A ring of 21 squares around 1/2 of a flux quantum

· A · · · · ·
· B C D E · ·
· F G ○ H I ·
J K ○ ○ L M N
O P Q R S T ·
· U · · · · ·

A flux f = 1/2 threads the hole ○, and the lettered unit squares are field-free, with Neumann walls. Bound the lowest eigenvalue λ₁ of the continuum magnetic Laplacian.

Bounds, including those on the difference between two levels, are rounded outwards (lower ones down, upper ones up). Gaps and that difference come from the printed bounds.

For an upper bound, let ψ have constant modulus, and let its phase change only across the strips from the hole to the outside: D, Q and R of length 1; CG, FG, HI and JK of length 2; LMN of length 3. They cross at right angles in G, and add like resistors, to Σ1/length = 16/3, so λ₁ ≤ π²/(21×16/3) ≤ 0.0882.

From below, split ψ into its means on the squares and a remainder, which costs at least π². That gives 1/λ₁ ≤ 1/a + 1/π², where a is the lowest level of the squares' graph Laplacian, with the phase π on PQ. Less 0.0434, that matrix has these Gaussian pivots:

square | neighbours | diagonal | pivot
A | B | 0.9566 | 0.957
B | A C F | 2.9566 | 1.911
C | B D G | 2.9566 | 2.433
D | C E | 1.9566 | 1.546
E | D H | 1.9566 | 1.310
F | B G K | 2.9566 | 2.276
G | C F | 1.9566 | 0.639
H | E I L | 2.9566 | 2.079
I | H M | 1.9566 | 1.476
J | K O | 1.9566 | 1.957
K | F J P | 2.9566 | 1.445
L | H M S | 2.9566 | 2.297
M | I L N T | 3.9566 | 2.494
N | M | 0.9566 | 0.556
O | J P | 1.9566 | 1.260
P | K O Q U | 3.9566 | 1.769
Q | P R | 1.9566 | 1.391
R | Q S | 1.9566 | 1.238
S | L R T | 2.9566 | 1.561
T | M S | 1.9566 | 0.027
U | P | 0.9566 | 7.4×10⁻⁵

All 21 are positive, so a > 0.0434 and λ₁ ≥ 0.0432. On Crouzeix–Raviart triangles of diameter h:

h | edges | Liu's bound | linear Ritz | gap/Ritz | time
1 | 143 | 0.0479 | 0.0586 | 18% | 20 ms
1/2 | 538 | 0.0508 | 0.0552 | 8.0% | 40 ms
1/4 | 2084 | 0.0521 | 0.0539 | 3.3% | 80 ms
1/8 | 8200 | 0.05261 | 0.05329 | 1.3% | 0.4 s

Given Liu's bound on a higher level, Lehmann–Goerisch with quartic elements encloses two.

f | graph bound | given | λ₁ | λ₂ | strips' bound
1/10 | 0.00185 | λ₃ ≥ 0.272 | 0.002282 to 0.002283 | 0.1456 to 0.1457 | π²/2800 ≤ 0.00353
1/5 | 0.00739 | λ₃ ≥ 0.29 | 0.009082 to 0.009083 | 0.1252 to 0.1253 | π²/700 ≤ 0.0141
3/10 | 0.0164 | λ₃ ≥ 0.308 | 0.02025 to 0.02026 | 0.1009 to 0.1010 | 9π²/2800 ≤ 0.0318
2/5 | 0.0288 | λ₃ ≥ 0.321 | 0.03553 to 0.03554 | 0.07683 to 0.07684 | π²/175 ≤ 0.0564
9/20 | 0.0361 | λ₃ ≥ 0.325 | 0.04455 to 0.04456 | 0.06550 to 0.06551 | 81π²/11200 ≤ 0.0714
1/2 | 0.0432 | λ₃ ≥ 0.326 | 0.052943 to 0.052946 | 0.056335 to 0.056339 | π²/112 ≤ 0.0882

At f = 1/2 they avoid crossing by 0.00338 to 0.00340, and the lower quartic state has these probabilities, in percent and uncertified:

   · 10.3    ·    ·    ·    ·    ·
   ·  9.6  8.4  5.9  3.6    ·    ·
   ·  8.9  8.7    ○  1.9  1.4    ·
 7.9  7.5    ○    ○  0.7  0.8  0.9
 7.4  6.1  2.9  0.5  0.1  0.4    ·
   ·  6.1    ·    ·    ·    ·    ·